The 3pσ level of LiHe⁴⁺ at R = 1.2 bohr

An electron in ℝ³ has H = −½Δ − 3/r_A − 2/r_B in atomic units, with A and B fixed 1.2 apart. In ξ = (r_A+r_B)/1.2 and η = (r_B−r_A)/1.2, 3pσ has axial angular momentum m = 0, one node in ξ and one node in η. We enclose the 3pσ eigenvalue E.

Bounds are rounded outwards (lower ones down, upper ones up). Gaps and percentages come from the printed numbers, unless stated otherwise.

At R = 0 the level is the 3p state of charge 5, at −25/18. 2sσ and 3pσ never cross, so at large R they end at −9/8 (n = 2 on A) and −1/2 (n = 2 on B) (in a tie B's state is lower, as it feels the larger neighbour), 3pσ with parabolic numbers n₁ = 1, n₂ = 0.

With E = −(25/18)p², 2r_Ar_B(H−E) splits into
X = −∂(ξ²−1)∂ + p²(ξ²−1) − 6ξ on ξ > 1 and Y = −∂(1−η²)∂ + p²(1−η²) − 1.2η on |η| < 1.
Let α be X's second eigenvalue, and β Y's second. Both grow with p, and they cancel at the p of 3pσ. So any p and λ with α ≥ λ ≥ −β prove E ≥ −(25/18)p², and the reverse inequalities prove the reverse.

For a lower bound take p = 1.055 and λ = −2.61, and put ν = 6/2p = 600/211 and x = 2.11(ξ−1). Expand in Laguerre functions, f = e^(−x/2) Σ cₖLₖ(x). X is the diagonal 4.22(k+1/2) − ν(ν−1) − 6, plus D†D with D = x d/dx + x/2 − 389/211. D†D is a sum of squares that link neighbouring k. Dropping the squares that reach k ≥ 3 can only lower X + 2.61. It leaves a diagonal tail ≥ 6.13 and this form, exact in the proof and rounded here:
−6.522c₀² − 2.302c₁² + 1.918c₂² + (1.844c₀ + c₁)² + (0.8436c₁ + 2c₂)².
Gaussian elimination, here and below on the exact form, gives the pivots −3.12 (c₀), 0.497 (c₁), 0.194 (c₂). Each negative one counts an eigenvalue under λ, and with one negative pivot, α ≥ −2.61.

On series Σ (2l+1)uₗPₗ(η) of Legendre polynomials, Y − 2.61 has the form Σ [(2l+1)(l²+l−3.81)uₗ² + 1.2(l+1)(uₗ−uₗ₊₁)² + 1.113025(l+1)(l+2)(uₗ−uₗ₊₂)²/(2l+3)]. Dropping the squares that reach l ≥ 5 leaves a tail ≥ 26.19 and this symmetric 5×5 band matrix:
l | diagonal | to l+1 | to l+2 | pivot
0 | −1.868 | −1.2 | −0.7420 | −1.87
1 | −0.4944 | −2.4 | −1.336 | 0.277
2 | 19.60 | −3.6 | −1.908 | 6.52
3 | 67.07 | −4.8 | – | 35.1
4 | 152.4 | – | – | 150
With one negative pivot, β ≥ 2.61 and E ≥ −(25/18)(1.055)² ≥ −1.546.

For an upper bound keep every square, but set the coefficients with k ≥ 3 or l ≥ 5 to zero, which can only raise α and β. At p = 1.05, λ = −2.65 and ν = 20/7, X + 2.65 gives
−6.556c₀² − 2.356c₁² + 1.844c₂² + (1.857c₀ + c₁)² + (0.8571c₁ + 2c₂)² + (−0.1429c₂)²,
with pivots −3.11 (c₀), 0.489 (c₁), −0.151 (c₂), so α < −2.65. Y − 2.65 gives Σ [(2l+1)(l²+l−3.85)uₗ² + 1.2(l+1)(uₗ−uₗ₊₁)² + 1.1025(l+1)(l+2)(uₗ−uₗ₊₂)²/(2l+3)]:
l | diagonal | to l+1 | to l+2 | pivot
0 | −1.915 | −1.2 | −0.735 | −1.92
1 | −0.627 | −2.4 | −1.323 | 0.125
2 | 19.38 | −3.6 | −1.89 | −10.4
3 | 69.22 | −4.8 | – | 111
4 | 161.0 | – | – | 161
With 2 negative pivots, β < 2.65 and E < −1.531.

Keeping N Laguerre and L Legendre terms, and tuning p, gives these bounds on E. The spreads are the distances between the two bounds on α, and on β, at the true p.
N | L | α spread | β spread | lower | upper | gap/(−E) | time
0 | 0 | – | – | −2.48 | none | – | 8 ms
3 | 3 | 0.001 | 0.4 | −1.629 | −1.537 | 6.0% | 10 ms
3 | 5 | 0.001 | 0.0004 | −1.54036 | −1.53996 | 0.026% | 6 ms
4 | 7 | 6×10⁻⁵ | 6×10⁻⁸ | −1.540140 | −1.540125 | 0.00097% | 20 ms
5 | 7 | 6×10⁻⁶ | 6×10⁻⁸ | −1.5401340 | −1.5401326 | 9.1×10⁻⁵% | 10 ms
6 | 7 | 8×10⁻⁷ | 6×10⁻⁸ | −1.54013343 | −1.54013324 | 1.2×10⁻⁵% | 6 ms
8 | 7 | 2×10⁻⁸ | 6×10⁻⁸ | −1.540133345 | −1.540133326 | 1.2×10⁻⁶% | 6 ms
The first row, with no squares, solves 6p + 3/p − 9/p² = 5.2. With long cuts but one whole group of squares omitted, the bound is −1.96 without D†D (27% too low), −1.88 without 1.2(1−η) (22% too low) and −1.67 without p²(1−η²) (8.4% too low).

Uncertified, the eigenfunctions of X and Y for 3pσ have ⟨ξ⟩ = 2.231, ⟨ξ²⟩ = 6.825, ⟨η⟩ = −0.265 and ⟨η²⟩ = 0.555. So ⟨1/r_A⟩ = (5/3)(2.231 − 0.265)/(6.825 − 0.555) = 0.523, ⟨1/r_B⟩ = (5/3)(2.231 + 0.265)/(6.825 − 0.555) = 0.663. Their unrounded values give ⟨−½Δ⟩ = 1.35 and, by the virial theorem, dE/dR = 0.15.

Stretching LiHe⁴⁺ in 3pσ, cuts that reach a gap of 0.01% before rounding give:
R | p | N | L | E
0.6 | 0.53 | 4 | 5 | [−1.5510, −1.5508]
1.2 | 1.1 | 4 | 5 | [−1.5403, −1.5401]
2 | 1.7 | 3 | 6 | [−1.3873, −1.3872]
3 | 2.3 | 4 | 6 | [−1.2084, −1.2083]
5 | 3.5 | 4 | 8 | [−0.97796, −0.97795]
10 | 6.2 | 4 | 9 | [−0.76172, −0.76167]
At R = 0.6 the level is below both its limits, so neither −25/18 nor −1/2 bounds it from below.